Relaxation rate of a birth–death process with inflow

A count n = 0, 1, 2, … rises by one at rate b(n) = 2 (inflow) and falls by one at rate d(n) = 0.5n + 8n²/(n² + 1) (decay + sigmoidal predation). Bound the generator's gap Δ, with no cut-off on n.

Bounds are rounded outwards (lower ones down, upper ones up), and the constant B in Hardy's inequality is rounded up. Percentages come from the printed bounds.

For any observable f, the differences f(n+1) − f(n) decay under a tridiagonal matrix whose row n is −d(n), a(n) = b(n) + d(n+1), −b(n+1). Constants drop out, so its lowest level is Δ. A positive trial vector with successive ratios v(n) gives Chen's Barta-type bound Δ ≥ inf κ(n), κ = a(n) − d(n)/v(n−1) − b(n+1)v(n).
With v = 1, κ = (n⁴ + 2n³ + 3n² + 34n + 18)/[2(n² + 1)(n² + 2n + 2)], and runs 4.5, 2.9, 1.3, 0.829, 0.663, 0.591, …. Its infimum is the limit n → ∞, so Δ ≥ 1/2.
With v = 7/4, κ = (3n⁵ + 40n⁴ + 77n³ + 60n² + 202n + 84)/[14(n² + 1)(n² + 2n + 2)], and runs 3, 233/70, 104/35, 3.06, 3.25, 3.46, …. Its least value is at n = 2, so Δ ≥ 104/35.

From π(n+1)/π(n) = b(n)/d(n+1), the equilibrium π runs 0.625, 0.278, 0.075, 0.017, 0.0036, …, with median 0. Hardy's inequality gives Δ ≥ 1/(4B), where B is the largest product of a tail's probability and the resistance Σ1/(πb) between it and the median. From the unrounded π, the largest is 0.375 × 0.800 for n ≥ 1. So Δ ≥ 1/(4 × 0.3) ≥ 0.833.

To force κ ≥ x, take p(n) = b(n+1)v(n) from the pivots p(n) = a(n) − x − b(n)d(n)/p(n−1):
n | b | d | a | p at x = 3.16, rounded down | at 3.17, up
0 | 2 | 0 | 6.5 | 3.34 | 3.33
1 | 2 | 4.5 | 9.4 | 3.545 | 3.528
2 | 2 | 7.4 | 10.7 | 3.365 | 3.335
3 | 2 | 8.7 | 196/17 | 3.198 | 3.143
4 | 2 | 162/17 | 317/26 | 3.072 | 2.959
5 | 2 | 265/26 | 473/37 | 2.988 | 2.725
6 | 2 | 399/37 | 13.34 | 2.961 | 2.256
7 | 2 | 11.34 | 902/65 | 3.057 | 0.6538
8 | 2 | 772/65 | 1181/82 | – | −25.09
As p(7) ≥ (3/2)b(8), continue with v = 3/2. Then κ(8 + j) − 3.16 ≥ (25j⁵ + 901j⁴ + 12609j³ + 83835j² + 255032j + 259430)/[150(j² + 18j + 82)(j² + 16j + 65)] ≥ 0, so Δ ≥ 3.16. The pivot −25.09 shows that a finite block has a level at or below 3.17, so Δ ≤ 3.17.

The same two tests, with x optimized:
pivots kept | tail v | Δ ≥ | Δ ≤ | width over the best upper bound | seconds
2 | 19/10 | 3.00 | 4.62 | 51% | 0.2
4 | 5/3 | 3.136 | 3.49 | 11% | 0.2
6 | 14/9 | 3.1554 | 3.226 | 2.2% | 0.2
7 | 3/2 | 3.1596 | 3.188 | 0.90% | 0.2
9 | 7/5 | 3.16164 | 3.1650 | 0.11% | 0.2
11 | 4/3 | 3.16176 | 3.16204 | 0.0089% | 0.2
13 | 13/10 | 3.16176 | 3.16179 | <0.001% | 0.2

So 3.16176 ≤ Δ ≤ 3.16179, a width of under 0.001% of the upper bound. Hardy reaches 26% of that bound, and v = 7/4 reaches 94%. The test function n has ⟨b⟩/Var n ≈ 2.00/0.567, about 1.12 times that bound (uncertified).